# Decoupling the two spins with squares of Cholesky vectors: 8 electrons in 6 orbitals of the molecule C₂H₅FO (SMILES OCCF) with its C3–F bond stretched to 1.80 Å

The molecule C₂H₅FO (SMILES OCCF, with its heavy atoms numbered from the left), with its C3–F bond stretched from 1.38 to 1.80 Å. Bond lengths in Å: C3–H8 1.09. We keep 8 electrons in 6 localized RHF/6-31G* orbitals, and freeze the other 26. Filled in the mean field: 1 = σ(C3–H8), 2 = σ(C3–F), 3 = p(F), 4 = p′(F). Empty: 5 = σ*(C3–F), 6 = σ*(C3–H8). The exchange integrals (pq|pq) listed below are rounded up, to keep the repulsion positive.

H = Σ h_pq E_pq + ½ Σ (pq|rs) (E_pq E_rs − δ_qr E_ps), where E_pq = a†_p↑ a_q↑ + a†_p↓ a_q↓. It is defined by these rounded integrals, in units of 10 millihartree, with h_pq = h_qp and (pq|rs) = (qp|rs) = (rs|pq). Any others are zero.
h11 = −308, h22 = −476, h33 = −483, h44 = −484, h55 = −341, h66 = −216, h12 = −11, h13 = 1, h14 = −3, h15 = −16, h16 = −24, h24 = −2, h25 = 79, h26 = 6, h35 = 1, h36 = −3, h45 = 1, h46 = 9, h56 = −17
(11|11) = 71, (11|22) = 32, (11|33) = 25, (11|44) = 25, (11|55) = 45, (11|66) = 64, (22|22) = 75, (22|33) = 69, (22|44) = 70, (22|55) = 55, (22|66) = 32, (33|33) = 89, (33|44) = 80, (33|55) = 46, (33|66) = 24, (44|44) = 89, (44|55) = 46, (44|66) = 25, (55|55) = 59, (55|66) = 44, (66|66) = 64
(12|12) = 1, (14|14) = 1, (15|15) = 4, (16|16) = 16, (23|23) = 5, (24|24) = 5, (25|25) = 17, (26|26) = 1, (34|34) = 5, (35|35) = 2, (36|36) = 1, (45|45) = 2, (46|46) = 1, (56|56) = 3
(11|14) = −1, (11|16) = 1, (11|24) = 1, (11|25) = 9, (11|26) = 2, (11|46) = 1, (11|56) = 1, (22|12) = 2, (22|15) = 3, (22|16) = 6, (22|25) = −15, (22|26) = −1, (22|46) = −1, (22|56) = 3, (33|12) = 1, (33|15) = 2, (33|16) = 3, (33|25) = −21, (33|26) = −2, (33|36) = 1, (33|46) = −2, (33|56) = 2, (44|12) = 1, (44|15) = 2, (44|16) = 3, (44|25) = −21, (44|26) = −2, (44|36) = 1, (44|46) = −3, (44|56) = 2, (55|12) = 1, (55|15) = 2, (55|16) = 11, (55|25) = 2, (55|56) = 1, (66|14) = −1, (66|16) = −1, (66|24) = 1, (66|25) = 9, (66|26) = 2, (66|46) = 1
(12|15) = 1, (12|16) = 1, (12|56) = 1, (15|16) = 1, (15|26) = 1, (15|56) = 2, (16|25) = 3, (16|26) = −1, (23|35) = −2, (24|45) = −2, (25|26) = 1, (25|46) = 1, (25|56) = −1, (26|56) = 1

Proved bounds are rounded outwards, and the gaps between them come from the printed numbers. Means, estimates and other approximate numbers below are rounded one at a time, so a list of them can miss its exact total in the last digit, and one that shows as zero may just be small. The bounds and gains that are used to compare choices come from unrounded coefficients, so a proof with rounded ones can differ from them. Choices that are combined are tuned again together, so their gains do not simply add.

The aim is to bound the lowest energy E of 8 electrons from below. Every level has a state with four electrons of each spin. One spin then has 15 states, against 225 for both together. So the plan is to pay for the repulsion between opposite spins with squares, and to solve what is left for each spin exactly.

## A trial state

H is small enough to diagonalize numerically, so we use the ground state and its energy to choose a short trial state, allowing up to seven configurations and 26 determinants in all. For an upper bound, mix these configurations, where |↑222↓0⟩ means a†_1↑ a†_2↑ a†_2↓ a†_3↑ a†_3↓ a†_4↑ a†_4↓ a†_5↓ acting on the vacuum, and so on:
φ1 = |222200⟩
φ2 = |202220⟩
φ3 = |022202⟩
φ4 = |↑222↓0⟩ − |↓222↑0⟩
φ5 = |↑↑22↓↓⟩ − 2|↑↓22↑↓⟩ + |↑↓22↓↑⟩ + |↓↑22↑↓⟩ − 2|↓↑22↓↑⟩ + |↓↓22↑↑⟩
φ6 = |022220⟩
φ7 = |222↑0↓⟩ − |222↓0↑⟩
The determinant |222200⟩ has the energy −2·308 − 2·476 − 2·483 − 2·484 + 71 + 75 + 89 + 89 + 4·32 + 4·25 + 4·25 + 4·69 + 4·70 + 4·80 − 2·1 − 2·1 − 2·5 − 2·5 − 2·5 = −2008. By the Slater–Condon rules, the lower triangle of ⟨φi|H + 2008|φj⟩ is
φ1: 0
φ2: 17, 124
φ3: 16, 0, 171
φ4: −4, 0, 0, 112
φ5: 18, 12, 12, −12, 1794
φ6: 4, 1, 3, 0, −6, 144
φ7: 4, 0, 0, 0, 0, 0, 176
Take ψ = 100 φ1 − 13 φ2 − 9 φ3 + 3 φ4 − φ5 − 2 φ6 − 2 φ7. Then ⟨ψ|H + 2008|ψ⟩ = −42575 and ⟨ψ|ψ⟩ = 10292, so E ≤ −2008 − 42575/10292 ≤ −2012.13.

## The repulsion between the spins

For one spin, let δn1 be the occupation of orbital 1 less its value in φ1, let T12 = a†_1 a_2 + a†_2 a_1, and so on, and let X_pq be δn_p for p = q and T_pq for p < q. Then
H = −926 + H↑ + H↓ + C, with C = Σ (pq|rs) X_pq↑ X_rs↓.
Here H↑ has all the terms that act only on up electrons, along with the mean field of the down electrons in φ1, and likewise H↓. Eliminate δn6, since the δn add up to zero, and factorize C by Cholesky's method, each time taking the largest remaining diagonal element among the T that excite φ1. Stop at a limit of seven vectors. With the vectors rounded, and their weights lowered to keep the rest positive,
C = 16.8 L1↑ L1↓ + 15.3 L2↑ L2↓ + 3.9 L3↑ L3↓ + 1.9 L4↑ L4↓ + 1.9 L5↑ L5↓ + 0.9 L6↑ L6↓ + 0.9 L7↑ L7↓ + C′
L1 = T25 − 1.41 δn2 − 1.76 δn3 − 1.76 δn4 − 0.41 δn5 + 0.18 T16 + 0.06 T26 + 0.06 T46 − 0.06 T56
L2 = T16 + 0.13 δn1 + 0.73 δn2 + 0.6 δn3 + 0.6 δn4 + 0.86 δn5 + 0.06 T12 + 0.06 T15 − 0.08 T26 − 0.01 T46 + 0.01 T56
L3 = T15 − 0.03 δn1 + 0.59 δn2 + 0.37 δn3 + 0.37 δn4 + 0.31 δn5 + 0.24 T12 + 0.02 T16 + 0.27 T26 + 0.5 T56
L4 = T35 − T23
L5 = T45 − T24
L6 = T36 + δn3 + δn4
L7 = T46 + 0.02 δn1 − 0.5 δn2 − 1.21 δn3 − 2.28 δn4 − 0.49 δn5 + 0.01 T12 + 0.01 T15 − 0.03 T16 − 0.01 T25 − 0.08 T26 + 0.07 T56
Exact elimination shows that the matrix of C′ is positive too, so C′ is a sum of more such terms.

## The plain squares

The square (L↑ + L↓)² shows that L↑ L↓ ≥ −½ L↑² − ½ L↓². Using this for every term cancels the repulsion within each spin too, and leaves each spin the one-electron operator
F = −563 − 48.5 δn1 − 36 δn2 − 8 δn3 − 7.5 δn4 − 0.5 δn5 + 31 δn6 − 3.5 T12 + T13 − 4.5 T14 − 3 T15 + T16 − 9.5 T25 − 0.5 T26 + T35 + 0.5 T36 + T45 − 2.5 T56
Its lowest eigenvalue, rounded down and checked in exact arithmetic, gives Onsager's bound, E ≥ −926 − 2·565.74 = −2057.48, which is about 45.35 below the upper bound. In φ1, each T_ia from a filled to an empty orbital has ⟨T_ia²⟩ = 1, so these squares have the mean Σ (ia|ia) = 4 + 16 + 17 + 1 + 2 + 1 + 2 + 1 = 44.

## Squares that nearly vanish

Let A be the anti-Hermitian partner of L, with a†_i a_a − a†_a a_i in place of each such T_ia, and no other terms. Then L + A annihilates φ1. For any w > 0 and any y,
w |L↑ + y A↑ + L↓/4w|² = ½ L↑ L↓ + w |L↑ + y A↑|² + L↓²/16w,
where |B|² = B†B, and the same square with the spins exchanged pays for the other half. The plain square has w = ¼ and y = 0. With y near 1, a larger w lowers φ1 less, but lowers the state that L excites more. Suppose that L has the weight K, and that the state excited by its first T lies Δ above φ1 in F. If nothing else mattered, the best values would be w = √(Δ² + K²)/4K and y = Δ/√(Δ² + K²), and would raise the bound by K + Δ − √(Δ² + K²).

That estimate takes each vector alone, and ignores all other states and terms. The last column is what each really adds to those above it, with every w and y tuned (computed, not proved).

| vector | K | Δ | estimated w | estimated gain | computed gain |
| --- | --- | --- | --- | --- | --- |
| L1 | 16.8 | 35.5 | 0.6 | 13.03 | 12.18 |
| L2 | 15.3 | 79.5 | 1.3 | 13.84 | 12.38 |
| L3 | 3.9 | 48 | 3.1 | 3.74 | 1.79 |
| L4 | 1.9 | 7.5 | 1.0 | 1.66 | 0.40 |
| L5 | 1.9 | 7 | 1.0 | 1.65 | 0.01 |
| L6 | 0.9 | 39 | 10.8 | 0.89 | 0.49 |
| L7 | 0.9 | 38.5 | 10.7 | 0.89 | 0.13 |

Treat L1, L2 and L3, and keep the plain squares for the rest. Each spin is then left with the matrix F − Σ K (w |L + y A|² + L²/16w − ½ L²). Rounding can spoil the best w and y, so for a proof we tune them three times, with different safety margins, and keep the best rounded set.
Tuning gives (w, y) = (0.31, 1.07) for L1, (w, y) = (0.83, 0.99) for L2 and (w, y) = (0.55, 1.02) for L3. With one spin's occupations written in a row, the lowest diagonal elements of its matrix are then about
111100: −549.6, 111010: −550.1, 110110: −549.6, 101110: −538.7, 011110: −525.8, 011101: −523.2, 011011: −528.8, 010111: −528.3
Its lowest eigenvector has a weight of about 0.48 on the mean field, and its lowest eigenvalue is at least −552.57. So E ≥ −926 − 2·552.57 = −2031.14.

The lower bound is at most 19.01 below the upper bound. Evaluating each nonnegative part in ψ shows where that slack lies.

| part | slack |
| --- | --- |
| the squares for L1 | 3.94 |
| the squares for L2 | 0.56 |
| the squares for L3 | 0.83 |
| the plain squares for the rest of C | 7.28 |
| each spin's matrix, above its lowest eigenvalue | 6.39 |
| rounding of the total and of the rows above | 0.01 |

## Recentring

Each spin can now move away from the mean field without paying for the repulsion between the two spins' displacements. To make it pay, measure each X from a new centre x. Then
C = Σ (pq|rs) [(X↑ − x)_pq (X↓ − x)_rs + x_pq (X↑ + X↓ − x)_rs].
Treat the first term as before, with the same A, and give each spin its own linear term and half of the constant. The best centres are the means of the X in the lowest state, or mixture of states, that results.

In the present eigenvector, the largest means are about −0.42 for δn4, 0.52 for δn5 and −0.89 for T45. With every vector treated, and the centres tuned to suit, going back to the plain square would lose about 1.08 for L4, 0.85 for L5, 0.66 for L6 and 0.46 for L7 (computed, not proved). So treat L4, L5 and L6 too. For that choice, a numerical search leads to the centres −0.03 for δn1, −0.01 for δn2, −0.05 for δn3, −0.09 for δn4, 0.16 for δn5, 0.02 for δn6, 0.03 for T12, 0.07 for T14, 0.12 for T15, −0.05 for T16, −0.01 for T23, −0.06 for T24, −0.09 for T25, −0.01 for T26, 0.01 for T34, −0.21 for T35, −0.01 for T36, −0.3 for T45, −0.06 for T46 and 0.03 for T56.
Tuning gives (w, y) = (0.45, 0.88) for L1, (w, y) = (0.92, 0.99) for L2, (w, y) = (0.95, 1.01) for L3, (w, y) = (0.57, 0.82) for L4, (w, y) = (0.42, 0.76) for L5 and (w, y) = (0.73, 1) for L6. With one spin's occupations written in a row, the lowest diagonal elements of its matrix are then about
111100: −547.5, 111010: −545.3, 110110: −547.0, 101110: −540.7, 011110: −533.6, 011011: −535.4, 010111: −538.9, 001111: −531.9
Its lowest eigenvector has a weight of about 0.93 on the mean field, and its lowest eigenvalue is at least −547.71. So E ≥ −926 − 2·547.71 = −2021.42.

The lower bound is at most 9.29 below the upper bound. Evaluating each nonnegative part in ψ shows where that slack lies.

| part | slack |
| --- | --- |
| the squares for L1 | 2.31 |
| the squares for L2 | 0.42 |
| the squares for L3 | 0.51 |
| the squares for L4 | 0.70 |
| the squares for L5 | 0.92 |
| the squares for L6 | 0.21 |
| the plain squares for the rest of C | 3.36 |
| each spin's matrix, above its lowest eigenvalue | 0.85 |
| rounding of the total and of the rows above | 0.01 |

## Result

So −2021.42 ≤ E ≤ −2012.13 is proved for this Hamiltonian. The window is 9.29 wide (about 93 millihartree), against the 4.13 by which the upper bound lies below the mean-field determinant. Diagonalizing in floating point gives E ≈ −2012.63, which isn't part of the proof.

# The same method for 8 electrons in 6 orbitals of the molecule C₂H₅FO (SMILES OCCF) with its C3–F bond stretched to 2.85 Å

The molecule C₂H₅FO (SMILES OCCF, with its heavy atoms numbered from the left), with its C3–F bond stretched from 1.38 to 2.85 Å. Bond lengths in Å: C3–H8 1.09. We keep 8 electrons in 6 localized RHF/6-31G* orbitals, and freeze the other 26. Filled in the mean field: 1 = σ(C3–H8), 2 = σ(C3–F), 3 = p(F), 4 = p′(F). Empty: 5 = σ*(C3–F), 6 = σ*(C3–H8). The exchange integrals (pq|pq) listed below are rounded up, to keep the repulsion positive.

H = Σ h_pq E_pq + ½ Σ (pq|rs) (E_pq E_rs − δ_qr E_ps), where E_pq = a†_p↑ a_q↑ + a†_p↓ a_q↓. It is defined by these rounded integrals, in millihartree, with h_pq = h_qp and (pq|rs) = (qp|rs) = (rs|pq). Any others are zero.
h11 = −2636, h22 = −4122, h33 = −4525, h44 = −4528, h55 = −2587, h66 = −1708, h12 = −35, h13 = −1, h14 = −2, h15 = −67, h16 = −117, h23 = −2, h24 = −3, h25 = 788, h26 = 65, h35 = 7, h45 = 1, h46 = 18, h56 = −131
(11|11) = 713, (11|22) = 220, (11|33) = 170, (11|44) = 170, (11|55) = 457, (11|66) = 644, (22|22) = 665, (22|33) = 682, (22|44) = 683, (22|55) = 343, (22|66) = 212, (33|33) = 883, (33|44) = 796, (33|55) = 294, (33|66) = 166, (44|44) = 885, (44|55) = 294, (44|66) = 166, (55|55) = 533, (55|66) = 435, (66|66) = 641
(12|12) = 6, (14|14) = 1, (15|15) = 37, (16|16) = 158, (23|23) = 36, (24|24) = 36, (25|25) = 125, (26|26) = 5, (34|34) = 44, (35|35) = 8, (36|36) = 1, (45|45) = 8, (46|46) = 1, (56|56) = 26
(11|12) = −9, (11|14) = −2, (11|15) = −11, (11|16) = 14, (11|24) = 2, (11|25) = 101, (11|26) = 20, (11|35) = 1, (11|45) = 1, (11|46) = 1, (11|56) = 1, (22|12) = 8, (22|15) = 15, (22|16) = 26, (22|25) = −172, (22|26) = −17, (22|35) = −1, (22|46) = −3, (22|56) = 14, (33|12) = 7, (33|15) = 12, (33|16) = 13, (33|25) = −209, (33|26) = −20, (33|35) = −2, (33|46) = −4, (33|56) = 14, (44|12) = 7, (44|15) = 12, (44|16) = 13, (44|25) = −209, (44|26) = −20, (44|35) = −2, (44|45) = −1, (44|46) = −5, (44|56) = 14, (55|12) = 7, (55|15) = 10, (55|16) = 106, (55|25) = 73, (55|26) = 3, (66|12) = −10, (66|14) = −2, (66|15) = −8, (66|16) = −23, (66|24) = 1, (66|25) = 94, (66|26) = 20, (66|35) = 1, (66|46) = 2, (66|56) = −1
(12|15) = 14, (12|16) = 10, (12|25) = 1, (12|26) = 2, (12|56) = 9, (15|16) = 8, (15|25) = 2, (15|26) = 7, (15|56) = 26, (16|25) = 30, (16|26) = −6, (16|46) = −1, (16|56) = −2, (23|35) = −16, (23|36) = −1, (24|45) = −16, (24|46) = −1, (24|56) = 1, (25|26) = 11, (25|35) = 1, (25|46) = 2, (25|56) = −4, (26|56) = 8, (35|36) = 1, (45|46) = 1

The aim is to bound the lowest energy E of 8 electrons from below. Every level has a state with four electrons of each spin. One spin then has 15 states, against 225 for both together.

## A trial state

H is small enough to diagonalize numerically, so we use the ground state and its energy to choose a short trial state, allowing up to seven configurations and 26 determinants in all. For an upper bound, mix these configurations, where |2↑22↓0⟩ means a†_1↑ a†_1↓ a†_2↑ a†_3↑ a†_3↓ a†_4↑ a†_4↓ a†_5↓ acting on the vacuum, and so on:
φ1 = |222200⟩
φ2 = |202220⟩
φ3 = |2↑22↓0⟩ − |2↓22↑0⟩
φ4 = |022202⟩
φ5 = |↑↑22↓↓⟩ − 2|↑↓22↑↓⟩ + |↑↓22↓↑⟩ + |↓↑22↑↓⟩ − 2|↓↑22↓↑⟩ + |↓↓22↑↑⟩
φ6 = |2022↑↓⟩ − |2022↓↑⟩
φ7 = |↑0222↓⟩ − |↓0222↑⟩
The determinant |222200⟩ has the energy −2·2636 − 2·4122 − 2·4525 − 2·4528 + 713 + 665 + 883 + 885 + 4·220 + 4·170 + 4·170 + 4·682 + 4·683 + 4·796 − 2·6 − 2·1 − 2·36 − 2·36 − 2·44 = −17838. By the Slater–Condon rules, the lower triangle of ⟨φi|H + 17838|φj⟩ is
φ1: 0
φ2: 125, 828
φ3: 0, 490, 566
φ4: 158, 0, 0, 1720
φ5: 180, 126, 474, 126, 13542
φ6: 22, −166, 32, 0, 78, 2780
φ7: 0, 270, 106, 0, 1464, 48, 3590
Take ψ = 100 φ1 − 27 φ2 + 21 φ3 − 9 φ4 − 2 φ5 − 3 φ6 + 2 φ7. Then ⟨ψ|H + 17838|ψ⟩ = −598378 and ⟨ψ|ψ⟩ = 11766, so E ≤ −17838 − 598378/11766 ≤ −17888.8.

## The repulsion between the spins

For one spin, let δn1 be the occupation of orbital 1 less its value in φ1, let T12 = a†_1 a_2 + a†_2 a_1, and so on, and let X_pq be δn_p for p = q and T_pq for p < q. Then
H = −8588 + H↑ + H↓ + C, with C = Σ (pq|rs) X_pq↑ X_rs↓.
Eliminate δn6, since the δn add up to zero, and factorize C by Cholesky's method, each time taking the largest remaining diagonal element among the T that excite φ1. Stop when that element is 2 millihartree or less. With the vectors rounded, and their weights lowered to keep the rest positive,
C = 154 L1↑ L1↓ + 118 L2↑ L2↓ + 36 L3↑ L3↓ + 7 L4↑ L4↓ + 7 L5↑ L5↓ + 2 L6↑ L6↓ + C′
L1 = T16 + 0.23 δn1 + 0.31 δn2 + 0.23 δn3 + 0.23 δn4 + 0.82 δn5 + 0.06 T12 + 0.05 T15 + 0.19 T25 − 0.04 T26 − 0.01 T46 − 0.01 T56
L2 = T25 − 2.3 δn2 − 2.59 δn3 − 2.59 δn4 − 0.38 δn5 − 0.01 T12 + 0.01 T16 + 0.1 T26 + 0.01 T35 + 0.02 T46 − 0.03 T56
L3 = T15 − 0.13 δn1 + 0.56 δn2 + 0.5 δn3 + 0.5 δn4 + 0.32 δn5 + 0.37 T12 + 0.01 T16 + 0.01 T25 + 0.2 T26 + 0.71 T56
L4 = T45 + 0.13 δn1 − 0.13 δn4 − 2 T24 + 0.13 T46
L5 = T35 + 0.09 δn2 + 0.01 δn3 + 0.01 δn4 − 0.07 δn5 − 2 T23 − 0.02 T25 − 0.01 T26 + 0.13 T36
L6 = T26 + 1.1 δn1 − 5.61 δn2 − 5.45 δn3 − 5.45 δn4 − 4.58 δn5 − 0.08 T12 + 0.05 T15 − 0.01 T16 − 0.07 T23 + 0.14 T25 − 0.02 T35 − 0.14 T46 + 1.49 T56
Exact elimination shows that the matrix of C′ is positive too, so C′ is a sum of more such terms.

## The plain squares

The square (L↑ + L↓)² shows that L↑ L↓ ≥ −½ L↑² − ½ L↓². Using this for every term cancels the repulsion within each spin too, and leaves each spin the one-electron operator
F = −4796.5 − 547.5 δn1 − 58.5 δn2 + 51 δn3 + 52.5 δn4 − 179.5 δn5 + 252 δn6 − 6.5 T12 − T13 − 4.5 T14 − 10 T15 + 5.5 T16 − 2.5 T23 + T24 − 135.5 T25 − 12.5 T26 + 1.5 T45 − 2.5 T46 − 55 T56
Its lowest eigenvalue, rounded down and checked in exact arithmetic, gives Onsager's bound, E ≥ −8588 − 2·5035.6 = −18659.2, which is about 770.4 below the upper bound. In φ1, each T_ia from a filled to an empty orbital has ⟨T_ia²⟩ = 1, so these squares have the mean Σ (ia|ia) = 37 + 158 + 125 + 5 + 8 + 1 + 8 + 1 = 343.

## Squares that nearly vanish

The last column is what each really adds to those above it, with every w and y tuned (computed, not proved).

| vector | K | Δ | estimated w | estimated gain | computed gain |
| --- | --- | --- | --- | --- | --- |
| L1 | 154 | 799.5 | 1.3 | 139.3 | 97.1 |
| L2 | 118 | −121 | no room | no room | 0.2 |
| L3 | 36 | 368 | 2.6 | 34.2 | 1.9 |
| L4 | 7 | −232 | no room | no room | 2.7 |
| L5 | 7 | −230.5 | no room | no room | 1.1 |
| L6 | 2 | 310.5 | 38.8 | 2.0 | 0.8 |

Treat L1, and keep the plain squares for the rest.
Tuning gives (w, y) = (0.44, 0.99) for L1. With one spin's occupations written in a row, the lowest diagonal elements of its matrix are then about
111100: −4739, 111010: −4978, 110110: −4976, 101110: −4873, 111001: −4596, 110011: −4829, 101011: −4727, 100111: −4726
Its lowest eigenvector has a weight of about 0.00 on the mean field, and its lowest eigenvalue is at least −4987.1. So E ≥ −8588 − 2·4987.1 = −18562.2.

The lower bound is at most 673.4 below the upper bound.

| part | slack |
| --- | --- |
| the squares for L1 | 26.0 |
| the plain squares for the rest of C | 239.1 |
| each spin's matrix, above its lowest eigenvalue | 408.2 |
| rounding of the total and of the rows above | 0.1 |

## Recentring

Each spin can now move away from the mean field without paying for the repulsion between the two spins' displacements. To make it pay, measure each X from a new centre x.

In the present eigenvector, the largest means are about −1.00 for δn4, 0.98 for δn5 and 0.30 for T56. With every vector treated, and the centres tuned to suit, going back to the plain square would lose about 27.4 for L2, 32.1 for L3, 0.5 for L4, 0.7 for L5 and 0.3 for L6 (computed, not proved). So treat L2 and L3 too. For that choice, a numerical search leads to the centres −0.01 for δn1, −0.15 for δn2, −0.07 for δn3, −0.09 for δn4, 0.31 for δn5, 0.01 for δn6, −0.08 for T16, 0.04 for T23, −0.18 for T24, −0.2 for T25, −0.02 for T26, 0.02 for T35, −0.4 for T45, −0.06 for T46 and 0.08 for T56.
Tuning gives (w, y) = (0.64, 0.94) for L1, (w, y) = (0.26, 0.4) for L2 and (w, y) = (0.72, 1.03) for L3. With one spin's occupations written in a row, the lowest diagonal elements of its matrix are then about
111100: −4726, 111010: −4717, 110110: −4719, 101110: −4717, 011110: −4599, 011011: −4370, 010111: −4371, 001111: −4371
Its lowest eigenvector has a weight of about 0.93 on the mean field, and its lowest eigenvalue is at least −4728. So E ≥ −8588 − 2·4728 = −18044.

The lower bound is at most 155.2 below the upper bound.

| part | slack |
| --- | --- |
| the squares for L1 | 14.6 |
| the squares for L2 | 68.4 |
| the squares for L3 | 9.2 |
| the plain squares for the rest of C | 54.7 |
| each spin's matrix, above its lowest eigenvalue | 8.3 |

## Result

So −18044.0 ≤ E ≤ −17888.8 is proved for this Hamiltonian. The window is 155.2 millihartree wide, against the 50.8 by which the upper bound lies below the mean-field determinant. Diagonalizing in floating point gives E ≈ −17893.5, which isn't part of the proof.